A particle in a floor plan of 13 rectangles

· · A · ·
B C D E ·
· F G H I
J K L M ·

The columns are 2, 1, 2, 4 and 2 wide, and the rows, from the top, 2, 4, 4 and 3 high. Bound the lowest eigenvalue λ of the continuum −∇² in the lettered region, with ψ = 0 on its walls. How is the kinetic energy shared between the directions?

Bounds, including the ranges in percent, are rounded outwards (lower ones down, upper ones up). Gaps and those ranges come from the printed bounds.

Enlarging the region lowers λ, so the enclosing 11×13 box gives λ ≥ π²(1/121 + 1/169) ≥ 0.1399. Rounding it into a disc of the same area 103 also lowers it (Faber–Krahn), so λ ≥ 2.4048²π/103 ≥ 0.1763. Along a wall-to-wall chord of length ℓ, the kinetic energy is at least π²/ℓ² per unit probability. Summed over the axis-parallel chords through a point, 1/ℓ² is 1/169 + 1/81 = 250/13689 in D, G and L; 1/121 + 1/81 = 202/9801 in C, E, F, H, K and M; 1/81 + 1/16 = 97/1296 in B and I; 1/81 + 1/9 = 10/81 in J; 1/169 + 1/4 = 173/676 in A. So λ ≥ 250π²/13689 ≥ 0.1802.

The inscribed 7×11 rectangle CDEFGHKLM gives λ ≤ 170π²/5929 ≤ 0.2830. A better trial state mixes the normalized ground states of three rectangles, each extended by zero: u₁ on CDEFGHKLM (7×11, level 0.2830), u₂ on BCDE (9×4, level 0.7387) and u₃ on FGHI (9×4, level 0.7387). Where they overlap, (∫uᵢuⱼ, ∫∇uᵢ·∇uⱼ) is (0.367, 0.0748) for u₁u₂; (0.673, 0.137) for u₁u₃. These are rounded to the safe side, and ψ = 20u₁ + u₂ + 2u₃ has ∫ψ² ≥ 473.52 and ∫|∇ψ|² ≤ 130.8455, so λ ≤ 0.2764.

Hersch's method gives each shared edge its own number p, and adds p∫ψ² over that edge to the energy on one side and −p∫ψ² on the other, which changes nothing in total. Each rectangle then separates into intervals with these Robin coefficients at their ends (∞ at walls), and λ is at least the lowest rectangle's level. The table gives each interval's two coefficients and its ground state, with rounded constants and coordinates measured within the rectangle, and adds up the exact levels, each rounded down.

rectangle | x ends: ground state | y ends: ground state | level ≥
A | (∞, ∞): sin(πx/2) | (−1.5, ∞): sinh(1.49(2−y)) | 2.467 − 2.228 = 0.239
B | (∞, −0.73): sinh(0.615x) | (∞, ∞): sin(πy/4) | −0.379 + 0.616 = 0.237
C | (0.73, −0.45): sinh(0.211x + 0.30) | (0.32, ∞): sin(0.529(4−y)) | −0.045 + 0.279 = 0.234
D | (0.45, −0.05): cos(0.373x − 0.88) | (−0.05, 1.5): sin(0.302(4−y) + 0.20) | 0.138 + 0.091 = 0.229
E | (0.05, ∞): sin(0.422(4−x)) | (−0.17, ∞): sin(0.237(4−y)) | 0.178 + 0.056 = 0.234
F | (∞, −0.86): sin(0.639x) | (−0.18, −0.32): cosh(0.398y − 0.49) | 0.408 − 0.159 = 0.249
G | (0.86, −0.12): sin(0.419x + 0.45) | (0.2, 0.05): cos(0.231y − 0.71) | 0.175 + 0.053 = 0.228
H | (0.12, 0.73): sin(0.359(4−x) + 0.46) | (0.32, 0.17): cos(0.319y − 0.79) | 0.128 + 0.101 = 0.229
I | (−0.73, ∞): sinh(0.615(2−x)) | (∞, ∞): sin(πy/4) | −0.379 + 0.616 = 0.237
J | (∞, −0.97): sinh(0.923x) | (∞, ∞): sin(πy/3) | −0.852 + 1.096 = 0.244
K | (0.97, −0.58): sinh(0.391x + 0.43) | (∞, 0.18): sin(0.618y) | −0.153 + 0.382 = 0.229
L | (0.58, −0.14): sin(0.327x + 0.51) | (∞, −0.2): sin(0.351y) | 0.106 + 0.123 = 0.229
M | (0.14, ∞): sin(0.466(4−x)) | (∞, −0.32): sin(0.115y) | 0.216 + 0.013 = 0.229

Hence λ ≥ 0.228, set by G. Subdividing tightens this. Each row below uses the optimal p on its grid for the lower bound, and Rayleigh–Ritz with piecewise biquadratic functions for the upper one. Graded parts grow as 1:3:5:… from both ends.

parts per side | numbers p | functions | lower | upper | gap/upper | time
1 | 16 | 33 | 0.231 | 0.250 | 7.6% | 6 ms
2 equal | 84 | 169 | 0.235 | 0.247 | 4.9% | 20 ms
4 equal | 376 | 753 | 0.2401 | 0.2458 | 2.3% | 40 ms
8 equal | 1584 | 3169 | 0.2427 | 0.2454 | 1.1% | 0.2 s
8 graded | 1584 | 3169 | 0.2439 | 0.2451 | 0.49% | 0.2 s
16 graded | 6496 | 12993 | 0.24470 | 0.24505 | 0.14% | 0.9 s

The certificate's 0.228 closes 74% of the gap between the chords' 0.1802 and the upper bound 0.24505.

Let T be the ground state's kinetic energy along the x axis. Multiplying that term by t is the same as dividing lengths along the axis by √t, and the new level is at most 0.24505 + (t − 1)T.

t | lower | upper | hence
0.25 | 0.12354 | 0.12372 | T ≤ 0.163
0.64 | 0.18869 | 0.18908 | T ≤ 0.157
0.81 | 0.21540 | 0.21588 | T ≤ 0.157
1.21 | 0.27590 | 0.27660 | T ≥ 0.146
1.44 | 0.30964 | 0.31046 | T ≥ 0.146
4 | 0.6621 | 0.6641 | T ≥ 0.139

With 0.24470 ≤ λ ≤ 0.24505, T is 59% to 65% of λ along x (the best trial state has 62.0%).